A Jastrow factor for the transverse-field Ising model on an infinite chain of linked squares

Each site has a spin ½ with Pauli matrices X, Y, Z, and a string is a product of these. H is the sum of h over all shifts of the site numbers by multiples of 4. Enclose the ground-state energy per cell, e₀, for
  (a) h = Z₁Z₂ + Z₁Z₃ + 3Z₂Z₄ + 3Z₃Z₄ + 3Z₄Z₅ − 5X₁ − 5X₂ − 5X₃ − 5X₄
  (b) h = −2Z₁Z₂ − 2Z₁Z₃ − 3Z₂Z₄ − 3Z₃Z₄ − 2Z₄Z₅ − 4X₁ − 5X₂ − 5X₃ − X₄

Bounds are rounded outwards (lower ones down, upper ones up). Percentages come from the rounded numbers as printed.

(a) Call a bond broken if its ZZ term is positive, and let ψ be the product of a factor x for each broken bond. No off-diagonal element of H is positive, so the least value of Hψ/ψ is a lower bound (Barta). Flipping a spin multiplies ψ by x for each of its bonds that breaks, and by 1/x for each that heals. Divide the size of each ZZ coupling into shares for its first and second site. Then Hψ/ψ is a sum over sites of a field term, the coefficient of X times those factors, and a bond term, the shares of the broken bonds minus those of the others. Each site can be minimized separately. Take
bond | x | shares of its two sites
1–2 | 7/8 | 1/2, 1/2
1–3 | 7/8 | 1/2, 1/2
2–4 | 3/4 | 3/2, 3/2
3–4 | 3/4 | 3/2, 3/2
4–5 | 4/5 | 3/2, 3/2
Each line names a site's bonds, up to shifts, and gives its field term plus its bond term for every pattern, in binary order with 1 for broken (00, 01, 10, 11 for two bonds):
  site 1 (4–5, 1–2, 1–3), x = (4/5, 7/8, 7/8), shares (3/2, 1/2, 1/2): −49/16 − 5/2, −4 − 3/2, −4 − 3/2, −256/49 − 1/2, −1225/256 + 1/2, −25/4 + 3/2, −25/4 + 3/2, −400/49 + 5/2; least −561/98
  sites 2 (1–2, 2–4) and 3 (1–3, 3–4), x = (7/8, 3/4), shares (1/2, 3/2): −105/32 − 2, −35/6 + 1, −30/7 − 1, −160/21 + 2; least −118/21
  site 4 (2–4, 3–4, 4–5), x = (3/4, 3/4, 4/5), shares (3/2, 3/2, 3/2): −9/4 − 9/2, −225/64 − 3/2, −4 − 3/2, −25/4 + 3/2, −4 − 3/2, −25/4 + 3/2, −64/9 + 3/2, −100/9 + 9/2; least −27/4
So e₀ ≥ −561/98 − 118/21 − 118/21 − 27/4 ≥ −23.7126.

For an upper bound, start from the state with X₁ = X₂ = X₃ = X₄ = 1, repeated every four sites. With c = cos θ and s = sin θ, U = exp(iθG/2) has U†PU = cP + i·sPG if P anticommutes with G. Apply U, with all its repeats, in turn for
  G = Z₄Y₅, c₁ = 24/25, s₁ = −7/25
  G = Y₃Z₄, c₂ = 24/25, s₂ = −7/25
  G = Y₂Z₄, c₃ = 24/25, s₃ = −7/25
Only products of the fixed strings have nonzero means in the starting state, so ⟨Z₁Z₂⟩ = ⟨Z₁Z₃⟩ = 0, ⟨Z₂Z₄⟩ = s₃ = −7/25, ⟨Z₃Z₄⟩ = s₂ = −7/25, ⟨Z₄Z₅⟩ = s₁ = −7/25, ⟨X₁⟩ = c₁ = 24/25, ⟨X₂⟩ = c₃ = 24/25, ⟨X₃⟩ = c₂ = 24/25, ⟨X₄⟩ = c₁c₂c₃ = 13824/15625. This gives ⟨h⟩ = 3·(−7/25) + 3·(−7/25) + 3·(−7/25) − 5·(24/25) − 5·(24/25) − 5·(24/25) − 5·(13824/15625) ≤ −21.3436.

Hence −23.7126 ≤ e₀ ≤ −21.3436, a gap of 11% of the trial energy's depth below the spectrum's mean (at 0). A ring of 12 sites gives −21.511 (uncertified).

(b) Take
bond | x | shares of its two sites
1–2 | 3/4 | 1, 1
1–3 | 3/4 | 1, 1
2–4 | 2/3 | 11/4, 1/4
3–4 | 2/3 | 11/4, 1/4
4–5 | 4/5 | 1/2, 3/2
The site terms are
  site 1 (4–5, 1–2, 1–3), x = (4/5, 3/4, 3/4), shares (3/2, 1, 1): −9/5 − 7/2, −16/5 − 3/2, −16/5 − 3/2, −256/45 + 1/2, −45/16 − 1/2, −5 + 3/2, −5 + 3/2, −80/9 + 7/2; least −97/18
  sites 2 (1–2, 2–4) and 3 (1–3, 3–4), x = (3/4, 2/3), shares (1, 11/4): −5/2 − 15/4, −45/8 + 7/4, −40/9 − 7/4, −10 + 15/4; least −25/4
  site 4 (2–4, 3–4, 4–5), x = (2/3, 2/3, 4/5), shares (1/4, 1/4, 1/2): −16/45 − 1, −5/9, −4/5 − 1/2, −5/4 + 1/2, −4/5 − 1/2, −5/4 + 1/2, −9/5, −45/16 + 1; least −29/16
So e₀ ≥ −97/18 − 25/4 − 25/4 − 29/16 = −2837/144 ≥ −19.7014.

For an upper bound, take these blocks side by side (unnormalized, with Z = 1 on ↑), repeated every four sites:
  5|↑↑⟩ + 2|↑↓⟩ + 2|↓↑⟩ + |↓↓⟩ on sites 1 and 3, with ⟨X₁⟩ = ⟨Z₁⟩ = ⟨X₃⟩ = ⟨Z₃⟩ = 12/17, ⟨Z₁Z₃⟩ = 9/17
  7|↑↑⟩ + |↑↓⟩ + 3|↓↑⟩ + |↓↓⟩ on sites 2 and 4, with ⟨X₂⟩ = 11/15, ⟨Z₂⟩ = ⟨Z₂Z₄⟩ = 2/3, ⟨X₄⟩ = 1/3, ⟨Z₄⟩ = 14/15
A term's mean is the product of its parts' means in the blocks. This gives ⟨h⟩ = −2·(12/17)·(2/3) − 2·(9/17) − 3·(2/3) − 3·(12/17)·(14/15) − 2·(14/15)·(12/17) − 4·(12/17) − 5·(11/15) − 5·(12/17) − 1/3 = −300/17 ≤ −17.6470.

Hence −19.7014 ≤ e₀ ≤ −17.6470, a gap of 12% of the trial energy's depth below the spectrum's mean (at 0). A ring of 12 sites gives −17.872.